Seven quantum particles joined as a network of 11 bonds: bounds from springs

Seven distinguishable particles of mass 1 move in the three-dimensional continuum at zero total momentum. They are bonded along 12, 13, 15, 16, 23, 25, 26, 34, 36, 37, 45, and H = Σpᵢ²/2mᵢ + Σ_bonds v(r), with ħ = 1. Bound the ground-state energy E for v = √r and v = r.

Bounds are rounded outwards (lower ones down, upper ones up), and the constants in their formulas in the safe direction. Percentages come from the printed numbers.

If the kinetic energy is at least Σap², with each p conjugate to its bond, then E is at least the sum of the lowest levels e(a) of ap² + v. The naive split divides each particle's 1/2m equally among its bonds. Any springs kr²/2 on the bonds give a split that wastes nothing: if their ground state has ⟨r²⟩ = (3/2)D on a bond, then a = kD²/2 and p = Σₗ⟨rₗ·r⟩pₗ/⟨r²⟩ (optimized Hall–Post). In the tables D, a and e are rounded down in turn, and sums count each bond of a row. For k = 1 the normal modes' z = ω² solve (z − 5)(z⁵ − 17z⁴ + 106z³ − 298z² + 371z − 161) = 0, and are 0.942, 1.79, 3.13, 4.81, 5, 6.32, so Σω = ΣD ≈ 11.02.
bonds | naive a | D | a
12 | 1/8 + 1/8 = 1/4 | 0.89442 | 0.39999
13, 23 | 1/8 + 1/10 = 9/40 | 0.89417 | 0.39976
15, 25 | 1/8 + 1/6 = 7/24 | 0.99010 | 0.49014
16, 26 | 1/8 + 1/6 = 7/24 | 0.96094 | 0.46170
34 | 1/10 + 1/4 = 7/20 | 1.08127 | 0.58457
36 | 1/10 + 1/6 = 4/15 | 0.94674 | 0.44815
37 | 1/10 + 1/2 = 3/5 | 1.28699 | 0.82817
45 | 1/4 + 1/6 = 5/12 | 1.12361 | 0.63124

For v = √r, scaling gives e(a) ≥ 1.83339 a^(1/5). The best springs obey k ∝ 1/D^(3/4), solved by iteration (0.06 s) and rounded.
bond | naive e | e at k = 1 | tuned k | D | a | e
12 | 1.389 | 1.52638 | 1 | 0.91003 | 0.41407 | 1.53698
13 (×2) | 1.360 | 1.52621 | 0.99 | 0.91669 | 0.41595 | 1.53837
15 (×2) | 1.432 | 1.58971 | 0.9 | 1.04084 | 0.48750 | 1.58799
16 (×2) | 1.432 | 1.57082 | 0.94 | 0.98657 | 0.45746 | 1.56792
34 | 1.486 | 1.64672 | 0.82 | 1.18457 | 0.57531 | 1.64147
36 | 1.407 | 1.56149 | 0.95 | 0.97626 | 0.45271 | 1.56465
37 | 1.655 | 1.76554 | 0.67 | 1.55146 | 0.80635 | 1.75614
45 | 1.538 | 1.67222 | 0.79 | 1.24203 | 0.60934 | 1.66045
Summing over bonds gives E ≥ 15.923 (naive), 17.54583 (k = 1) and 17.54825 (tuned k). Parabolas α + 0.228 kr²/2 that touch v lie above it, so envelope theory gives Σα + (3/2)Σω ≤ 11.138 + 15.560 × √0.228, and E ≤ 18.568. A Gaussian with variances sD has ⟨H⟩ ≤ 3.8899/s + 13.759 s^(1/4), so E ≤ 17.628 at s = 1.1. Write it as exp(−ρ²/4s). Any function of this hyperradius ρ sees at most −0.86443∇² + 6.7505 √ρ in 18 dimensions, the operator that reproduces those terms, so E ≤ 17.611.
Thus 17.54825 ≤ E ≤ 17.611. Relative to the best upper bound, the three splits fall short by 9.6%, 0.37% and 0.36%, and the envelope misses by 5.4%. Tuning the springs closes 4% of the gap left at k = 1.

For v = r, scaling gives e(a) ≥ 2.3381 a^(1/3). The best springs obey k ∝ 1/√D, solved by iteration (0.06 s) and rounded.
bond | naive e | e at k = 1 | tuned k | D | a | e
12 | 1.472 | 1.72271 | 1 | 0.90350 | 0.40815 | 1.73434
13 (×2) | 1.422 | 1.72238 | 1 | 0.90639 | 0.41077 | 1.73805
15 (×2) | 1.550 | 1.84347 | 0.94 | 1.01955 | 0.48855 | 1.84147
16 (×2) | 1.550 | 1.80710 | 0.96 | 0.97701 | 0.45818 | 1.80249
34 | 1.647 | 1.95497 | 0.89 | 1.14063 | 0.57896 | 1.94870
36 | 1.504 | 1.78924 | 0.97 | 0.96424 | 0.45093 | 1.79294
37 | 1.972 | 2.19568 | 0.79 | 1.43656 | 0.81516 | 2.18412
45 | 1.746 | 2.00567 | 0.87 | 1.19201 | 0.61808 | 1.99164
Summing over bonds gives E ≥ 17.385 (naive), 20.41417 (k = 1) and 20.41576 (tuned k). Parabolas α + 0.817 kr²/2 that touch v lie above it, so envelope theory gives Σα + (3/2)Σω ≤ 7.210 + 15.948 × √0.817, and E ≤ 21.626. A Gaussian with variances sD has ⟨H⟩ ≤ 3.9868/s + 17.859 √s, so E ≤ 20.475 at s = 0.584. Functions of its hyperradius see at most −0.88596∇² + 4.2683 ρ in 18 dimensions, so E ≤ 20.462.
Thus 20.41576 ≤ E ≤ 20.462. Relative to the best upper bound, the three splits fall short by 15%, 0.23% and 0.23%, and the envelope misses by 5.7%. Tuning the springs closes 3% of the gap left at k = 1.